Is there a bond in the 5fσ state of CH⁶⁺?

An electron in ℝ³ has H = −½Δ − 6/r_A − 1/r_B in atomic units, with A and B fixed R apart. In ξ = (r_A+r_B)/R and η = (r_B−r_A)/R, the level that becomes 5f in the united atom, 5fσ, has axial angular momentum m = 0, one node in ξ and 3 nodes in η. With its energy E(R), does W = E + 6/R have a well, or dip under its limit at infinite R?

Bounds are rounded outwards (lower ones down, upper ones up), with distances after "good to" rounded up. The percentage and the limit on t come from the printed numbers, and are rounded down.

2sσ, 3pσ, 4dσ and 5fσ never cross, so at large R they end at −9/2 (n = 2 on A), −2 (n = 3 on A), −9/8 (n = 4 on A) and −18/25 (n = 5 on A), 5fσ with parabolic numbers n₁ = 1, n₂ = 3. There W ≈ −18/25 + 5/R − 5/(2R²) (uncertified), which repels at long range through the charges 1 and 5 of the fragments.

With E = −2p²/R², 2r_Ar_B(H−E) is the sum of X = −∂(ξ²−1)∂ + p²(ξ²−1) − 7Rξ on ξ > 1 and Y = −∂(1−η²)∂ + p²(1−η²) − 5Rη on |η| < 1. X's second eigenvalue α and Y's fourth β grow with p and cancel at the level, so 5fσ lies above a trial energy exactly when α + β > 0 there. On Laguerre and Legendre series, X and Y are diagonal plus a sum of squares. Dropping the squares beyond a cut gives exact floors under α and β, and zeroing the coefficients beyond it gives ceilings. At R = 6, cuts at N Laguerre and L Legendre terms give:
N | L | W ≥ | W ≤ | above −18/25?
3 | 5 | −0.964 | 0.190 | undecided
3 | 7 | −0.070 | 0.092 | yes
3 | 9 | 0.023 | 0.058 | yes
4 | 11 | 0.050 | 0.051 | yes

By the virial theorem the product RE falls as R grows, with slope −⟨−½Δ⟩. So a floor under E at R keeps W ≥ −18/25 inwards as far as (RE + 6)/(−18/25). From R = 60:
E(60) ≥ −0.738, so RW ≥ 60×(−0.738) + 6 = −38.28, good to 53.2.
E(53.2) ≥ −0.74, so RW ≥ 53.2×(−0.74) + 6 = −33.368, good to 46.4.
E(46.4) ≥ −0.743, so RW ≥ 46.4×(−0.743) + 6 = −28.4752, good to 39.6.
E(39.6) ≥ −0.747, so RW ≥ 39.6×(−0.747) + 6 = −23.5812, good to 32.8.
E(32.8) ≥ −0.753, so RW ≥ 32.8×(−0.753) + 6 = −18.6984, good to 26.
E(26) ≥ −0.763, so RW ≥ 26×(−0.763) + 6 = −13.838, good to 19.3.
E(19.3) ≥ −0.779, so RW ≥ 19.3×(−0.779) + 6 = −9.0347, good to 12.6.
E(12.6) ≥ −0.815, so RW ≥ 12.6×(−0.815) + 6 = −4.269, good to 6.
E(6) ≥ −0.95, so RW ≥ 6×(−0.95) + 6 = 0.3, which isn't negative.
These 9 steps (60 ms) prove W ≥ −18/25 for all R ≤ 60. They exclude neither a well above −18/25 nor one beyond 60. The 5/R alone would allow steps of 5/(18/25) ≈ 6.94; the first is 6.8, and the shortest but the last 6.6.

At R = 6, E ≤ −0.9490 lies at least 0.229 under −18/25, which is at least 22.9% of the repulsion 6/6. Multiplying both charges by t and dividing R by t multiplies E by t² and the repulsion by t³, so 5fσ would dip under its limit for t < 0.229.